Ground state of 8 particles with the Coulomb repulsion 1/r on an open cylinder

8 identical classical particles lie on the cylinder ρ = 1, 0 ≤ z ≤ 1 (ρ is the distance from the z axis). Each of the 28 pairs adds v = 1/r, with r the straight-line distance. Enclose the lowest energy E₀ over all configurations.

Bounds, including the cost of any other n, are rounded outwards (lower ones down, upper ones up). Gaps come from the printed bounds.

The tangent in r² at r = 1.69 gives v ≥ 0.88757 − 0.10359r² (rounded outwards). All points lie in a ball of squared radius 1.25, so Σ_pairs r² ≤ 80, and E₀ ≥ 16.56. A regular 8-gon at ρ = 1 has the distances 0.765, 1.414, 1.848, 2. Unrounded, they give v = 1.3066, 0.70711, 0.54120, 0.50000, so E₀ ≤ 22.44.

The best of 600 numerical descents (point group D4d), with its particles grouped by place on the meridian, and with distances and energies from the unrounded positions:
particles | ρ | z | azimuths φ (°) | nearest r | Σv within
4 | 1 | 0 | 0 90 180 270 | 1.259 | 3.8284271
4 | 1 | 1 | 45 135 225 315 | 1.259 | 3.8284271
Pairs between rows add 10.1605411. The total, verified and rounded up, gives E₀ ≤ 17.817396.

Let K(x, x′) = Σ_m K_m(s, s′) cos m(φ − φ′), s being the place on the meridian. If each K_m is a positive semidefinite form in a few functions of s, then Σ_ij K, with i = j included, is a sum of squares. Subtracting it and sharing the one-body terms among the pairs gives E₀ ≥ 28 min [v − 2K(x, x′) + W(x) + W(x′)] with W = −K(x, x)/7. With functions adapted to the trial configuration above, a semidefinite program picks K at sampled positions, and the minimum is then bounded rigorously on small cells that cover all positions. Its dual, the relaxed optimum, is a pair distribution that no configuration need have. The table gives its (uncertified) particle count and mean z in zones cut midway between the rows above. Gaps are relative to 8a|v′(a)| = 6.35, with a = 1.26 the median nearest distance.
functions for m = 0, 1, … | relaxed optimum | lower bound | gap | seconds
3 1 1 | 4 at ≈0, 4 at 1 | 17.020 | 13% | 5.9
3 2 1 1 | 4 at ≈0, 4 at 1 | 17.646 | 2.7% | 6.5
4 3 2 2 2 1 | 4 at ≈0, 4 at 1 | 17.817217 | 0.0028% | 6.5

A harmonic costs nothing on a thin ring where its own sum vanishes. On the trial's first row of 4, the unrounded angles give Σ_ij cos m(φ − φ′) = 0, 0, 0, 16, 0 for m = 1 to 5. Most of the best kernel's gap of 0.000179 is lost in passing from sampled positions to whole cells.

The number n of particles with z < 0.5 is 4 in the trial and 4 in the best kernel's relaxed optimum. Once n is fixed, pairs with two, one or no particles there can have separate minima. For n = 4 a new kernel gives 6 × 0.643796908 + 16 × 0.63213841 + 6 × 0.640051999 ≥ 17.817308. One more kernel is made for n = 0 to 3 together and one for n = 5 to 8 together (19 s in all), and each n takes the best bound from any kernel, the earlier ones included:
n | E, at least
0 to 1 | 19.154953
2 | 18.751426
3 | 18.183265
4 | 17.817308
5 | 18.178188
6 | 18.768233
7 to 8 | 19.237195
Every ground state thus has n = 4, and any other n costs at least 0.36 more. In all, 17.817308 ≤ E₀ ≤ 17.817396, a gap of 0.0014% against the tangent's 20%.